Delsarte–Yudin and Cohn–Woo three-point bounds for 15 particles on the sphere S⁶ with the softened repulsion 1/(r² + 0.6)³

N = 15 classical particles lie on the unit sphere in ℝ⁷, and r is the chord between two. The energy E sums 1/(r² + 0.6)³ over all 105 pairs, and E₀ is its minimum.

Bounds are rounded outwards (lower ones down, upper ones up). The percentages that pairs and triples leave or close come from the printed bounds.

With t = x·y = 1 − r²/2, a pair has f(t) = 1/(2.6 − 2t)³. The zonal polynomials of S⁶ are P₁ = t, P₂ = (7t² − 1)/6, P₃ = (3t³ − t)/2, P₄ = (33t⁴ − 18t² + 1)/16, … By the addition theorem, each structure factor S_k = 1 + (2/15) Σ_pairs P_k(t) is a sum of squares. For h = Σ c_k P_k,
E = 112.5 c₀ − 7.5 h(1) + Σ_pairs (f − h) + 7.5 Σ_(k≥1) c_k S_k,
so E₀ ≥ 112.5 c₀ − 7.5 h(1) if h ≤ f and c₁, c₂, … ≥ 0.

Where should h touch f? The uniform moments are ⟨t^j⟩ = 0, 1/7, 0, 1/21, … If S₁ to S_m vanished, a particle's 14 partners would have Σ t^j = 15⟨t^j⟩ − 1 = −1, 8/7, −1, −2/7, … up to j = m. Rule m, the Gauss or Radau quadrature for these sums, puts w partners at each root t of a polynomial. As f's derivatives are nonnegative, its Hermite interpolant there is an h ≤ f. Each has c_k ≥ 0, and proves E₀ ≥ 7.5 Σ w f. The last column is the rule's own 1 + Σ w P_(m+1)(t), which no real configuration can make negative. All entries are calculated from the unrounded t and w.
m | polynomial | t (w) | f(t) | lower bound | S_(m+1)
1 | 14t + 1 | −1/14 (14) | 0.04846 | 5.088 | −1.3
2 | (t + 1)(91t − 1) | −1 (1.14), 0.011 (12.86) | 0.01027, 0.05836 | 5.716 | −0.21
3 | 49t² + 42t − 1 | −0.880 (1.47), 0.023 (12.53) | 0.01206, 0.06005 | 5.777 | 2.4
At m = 4, the rule has a root outside (−1, 1). Rule 3 has S₅ = 0.67, S₆ = 0.86, S₇ = 0.84, S₈ = 1.2, S₉ = 1.1, and nothing negative up to k = 16, so by duality those degrees add nothing.

For an explicit h of degree 3, round the nodes to −0.9, −0.9, 0, 0 (doubled where h is tangent). Calculated unrounded and shown to 5 decimals, f's divided differences are
order 0: 0.01174, 0.01174, 0.0569, 0.0569
order 1: 0.01601, 0.05017, 0.1313
order 2: 0.03796, 0.09014
order 3: 0.05797
h = 0.01174 + 0.01601(t + 0.9) + 0.03796(t + 0.9)² + 0.05797(t + 0.9)²t
= 0.0569 + 0.1313t + 0.14231t² + 0.05797t³
= 0.07723 + 0.15062 P₁ + 0.12198 P₂ + 0.03865 P₃.
Here f − h = (t + 0.9)²t² f⁽⁴⁾(ξ)/24 ≥ 0, h(1) = 0.38848 and E₀ ≥ 5.77.

Could real particles follow rule 3? Call its shells A, B. The polynomials ℓ_a = Σ ℓ_ak P_k that are 1 on shell a and 0 on the others are 0.0257 − 1.1068 P₁, 0.9743 + 1.1068 P₁. Sums of their products would be uniform averages, so a pair in shell c, at t, would carry 15 Σ ℓ_ak ℓ_bk P_k(t)/n_k − ℓ_a(1)δ_bc − ℓ_b(1)δ_ac triangles with the other sides a and b, where n_k = 1, 7 counts harmonics. The table uses the unrounded t and ℓ.
ab on c | Gram determinant | count
AA on A | −2.689 | −0.139
AB on A | −0.515 | 0.605
BB on A | 0.223 | 11.929
AA on B | −0.515 | 0.071
AB on B | 0.223 | 1.395
BB on B | 0.998 | 10.139
The count is negative for AA on A. The count is positive, although a negative determinant forbids the triangle, for AB on A and AA on B. About one particle, each of its B partners would see others at azimuthal cosines −0.881 (×1.395), 0.023 (×10.139), so (from the unrounded values) their structure factors on S⁵ would start 0, 0, 0.07, 2.42, 0.76, 0.68.

For three distinct particles x, y, z let u = x·y, v = x·z, p = y·z − uv and q = (1 − u²)(1 − v²). The zonal polynomials of the azimuths about x become Q₀ = 1, Q₁ = p, Q₂ = (6p² − q)/5, Q₃ = (8p³ − 3pq)/5, Q₄ = (80p⁴ − 48p²q + 3q²)/35, Q₅ = (24p⁵ − 20p³q + 3pq²)/7, … Averaged over triples, M_k[i, j] = 13⟨u^i v^j Q_k⟩ + ⟨u^(i+j) (1 − u²)^k⟩ is positive semidefinite, by the same addition theorem, and the Gram determinant requires q ≥ p². A semidefinite program adds this up to total degree D, and interval arithmetic verifies its bound.
D | moments | nearest shells t (w) with w > 0.06, uncertified | lower bound | seconds
6 | 22 | −1 (0.7), −0.68 (0.8), 0.02 (11.9), 0.21 (0.5) | 5.8071 | 0.2
8 | 40 | −1 (0.4), −0.87 (0.8), −0.14 (2.9), 0.05 (9.7), 0.34 (0.1) | 5.8404 | 0.4
10 | 66 | −1 (0.8), −0.83 (0.4), −0.47 (0.3), −0.05 (7.5), 0.11 (5) | 5.8461 | 1.3
12 | 101 | …, −0.88 (0.2), −0.67 (0.3), −0.16 (1.8), 0.01 (9.6), 0.2 (1.4) | 5.8502 | 3.6
14 | 146 | …, −0.72 (0.3), −0.41 (0.2), −0.06 (6.2), 0.07 (5.8), 0.24 (0.6) | 5.8517 | 11
16 | 203 | …, −0.77 (0.3), −0.55 (0.1), −0.11 (3.1), 0.03 (8.2), 0.18 (1.5) | 5.8522 | 37

The best of 1000 numerical descents has, numerically, 4 kinds of site (10 + 2 + 2 + 1). Its pairs lie at t = −1.000 (×5), −0.840 (×1), −0.806 (×2), −0.750 (×2), −0.082 (×10), −0.043 (×10), −0.008 (×20), 0.006 (×10), 0.008 (×20), 0.047 (×10), 0.072 (×10), 0.283 (×2), 0.293 (×2), 0.300 (×1), where f = 0.01027, 0.01276, 0.01338, 0.01452, 0.04739, 0.05158, 0.05584, 0.05770, 0.05799, 0.06349, 0.06750, 0.1189, 0.1224, 0.1248 (at the unrounded t). Its verified energy gives 5.8522 ≤ E₀ ≤ 5.8805. Pairs alone leave 1.8% of the upper bound. Triples close 29.1% of that at D = 6, 61.3% at D = 8, 66.8% at D = 10, 70.7% at D = 12, 72.2% at D = 14 and 72.7% at D = 16, leaving 0.48%.

At D = 8 the gain over pairs (uncertified) falls to 66% without M₀, 38% without M₁ and 70% without M₂. It stays above 95% without any one of q ≥ p², M₃ and M₄. At D = 16, S₁ to S₅ are 0, 0.0054, 0.029, 2.5, 0.23 in the relaxed optimum (where 0 means under 10⁻⁴) and 1.4×10⁻⁵, 0.022, 0.028, 2.5, 0.33 in the trial. On the trial, the certificate's slack comes from M₂ (65%), penalized triangles (18%), M₁ (10%) and smaller terms (7%). No pair's slack can exceed the gap, so interval bounds on it show that a ground state has every r ≥ 0.25.